A spin-4 Bose gas with collision energies 2, 3, 0, 7, 5: bounds for all particle numbers

N bosons of spin f = 4 share one spatial mode, so each has 9 states. With n_F the number of pairs of total spin F = 0, 2, 4, 6, 8,
H = 2 n₀ + 3 n₂ + 7 n₆ + 5 n₈.
Bound the ground-state energy E_N for every N, and the energy per pair e = lim 2E_N/N².

Bounds are rounded outwards (lower ones down, upper ones up), and the certificate's constant and x_F terms down. Gaps and percentages come from the printed numbers, and pair fractions are rounded to sum to 1.

The energy per pair is linear in the fractions x_F of pairs with each F, and any condensate bounds it from above. In one Zeeman state the x_F are squared Clebsch–Gordan coefficients, and the energies are about 5 for |4⟩, 5.933 for |3⟩, 3.936 for |2⟩, 4.092 for |1⟩ and 3.973 for |0⟩. The lowest has x = (0, 0, 45/143, 14/55, 28/65). Among all superpositions of two Zeeman states, the following have the two lowest interior minima. The state √p |4⟩ + √(1 − p) |−2⟩ has 5 p² + (2814/715) (1 − p)² + (1798/429) p(1 − p), which is at most 3.223 at p = 0.388. The state √p |2⟩ + √(1 − p) |−1⟩ has at most (2814/715) p² + 4.0923 (1 − p)² + (2942/455) p(1 − p), which is at most 3.620 at p = 11/20. Varying all 9 amplitudes gives e ≤ 3.223, with x ≈ (0, 0.058, 0.417, 0.210, 0.315).

For k = 1, …, 8, the rank-k multipole's square, N + 2 Σ R_k(F) n_F with the 6j symbol R_k(F) = 9{4 4 F; 4 4 k}, isn't negative. So G_k = Σ R_k(F) x_F ≥ −1/(N − 1), which tends to 0. Minimizing over the x_F under such conditions bounds e from below. Start from e ≥ 0 at x₄ = 1, and each time impose the violated one that gains most. Bounds come from the unrounded minima.
1. G₁ = (−20 x₀ − 17 x₂ − 10 x₄ + x₆ + 16 x₈)/20 is −0.5 there. Imposing G₁ ≥ 0 gives e ≥ 1.923, at x₄ = 8/13 and x₈ = 5/13. In its place, G₅ (which was −0.29) would give 1.205, G₄ (which was −0.23) would give 0.378 and G₂ (which was −0.15) would give 0.259.
2. G₅ = (−572 x₀ + 247 x₂ − 166 x₄ + 241 x₆ + 16 x₈)/572 is −0.168 there. Imposing G₅ ≥ 0 gives e ≥ 2.826, at x₂ = 16/77, x₄ = 32/91 and x₈ = 63/143. In its place, G₄ (which was −0.11) would give 2.228.
3. G₄ = (2002 x₀ − 299 x₂ − 467 x₄ + 721 x₆ + 196 x₈)/2002 is −0.0699 there. Imposing G₄ ≥ 0 gives e ≥ 3.159, at x₀ ≈ 0.047, x₂ ≈ 0.242, x₄ ≈ 0.243 and x₈ ≈ 0.468.
All 8 now hold. As Σ x_F = 1,
2 x₀ + 3 x₂ + 7 x₆ + 5 x₈ ≥ 3.1591 + 1.565 G₁ + 4.36 G₅ + 4.765 G₄ + 0.2095 x₆,
so for every N, 3.1591 N(N − 1) − 10.69 N ≤ 2E_N ≤ 3.223 N(N − 1). This certificate is rounded.

Unrounded, the best condensate has G₁ ≈ 0.0053, G₂ ≈ 0.023, G₃ ≈ 0.23, G₄ ≈ 0.00085, G₅ ≈ 0.0014, G₆ ≈ 0.17, G₇ ≈ 0.19, G₈ ≈ 0.071. With its energy rounded up to 3.223, the excess of 0.0639 over 3.1591 comes from the certificate's terms (multiplier times value in the unrounded state), led by 0.2095·0.211 for x₆ (69%), 1.565·0.00535 for G₁ (13%), 4.36·0.00141 for G₅ (10%) and 4.765·0.000850 for G₄ (6%). The other 2% is rounding.

Any q of the bosons have at least the q-particle ground energy, so that energy per pair also bounds e. It can be taken for the plain H, or after subtracting the best multiples of the G_k.
q | levels | e ≥, plain | e ≥, with G_k | gap | time
2 | 5 | 0.000 | 3.159 | 6.0% | <1 ms
3 | 13 | 0.000 | 3.159 | 6.0% | 0.1 s
4 | 33 | 1.608 | 3.162 | 5.7% | 0.4 s
6 | 151 | 1.943 | 3.166 | 5.3% | 0.5 s
8 | 526 | 2.422 | 3.169 | 5.1% | 1 s
Gaps are shares of 193/45 − 3.223, the gain over the mean pair energy. So 3.169 ≤ e ≤ 3.223, with the lower bound from the row q = 8, whose own certificate isn't printed. With the energy capped at that upper bound, the linear program proves that the optimal condensate has x₀ ≤ 0.057 and a spin per boson, √(20 G₁), of at most 0.91.

At finite N, the bounds on E_N are:
N | ≥ (same certificate) | ≥ (linear program at this N) | ≤ (diagonalization) | ≤ (condensate)
6 | 15.3 | 18.6 | 29.2 | 48.4
8 | 45.6 | 47.4 | 67.9 | 90.3
9 | 65.6 | 66.1 | 87.5 | 116.1
12 | 144.3 | 144.3 | 174.8 | 212.8
16 | 293.5 | 293.6 | 339.5 | 386.8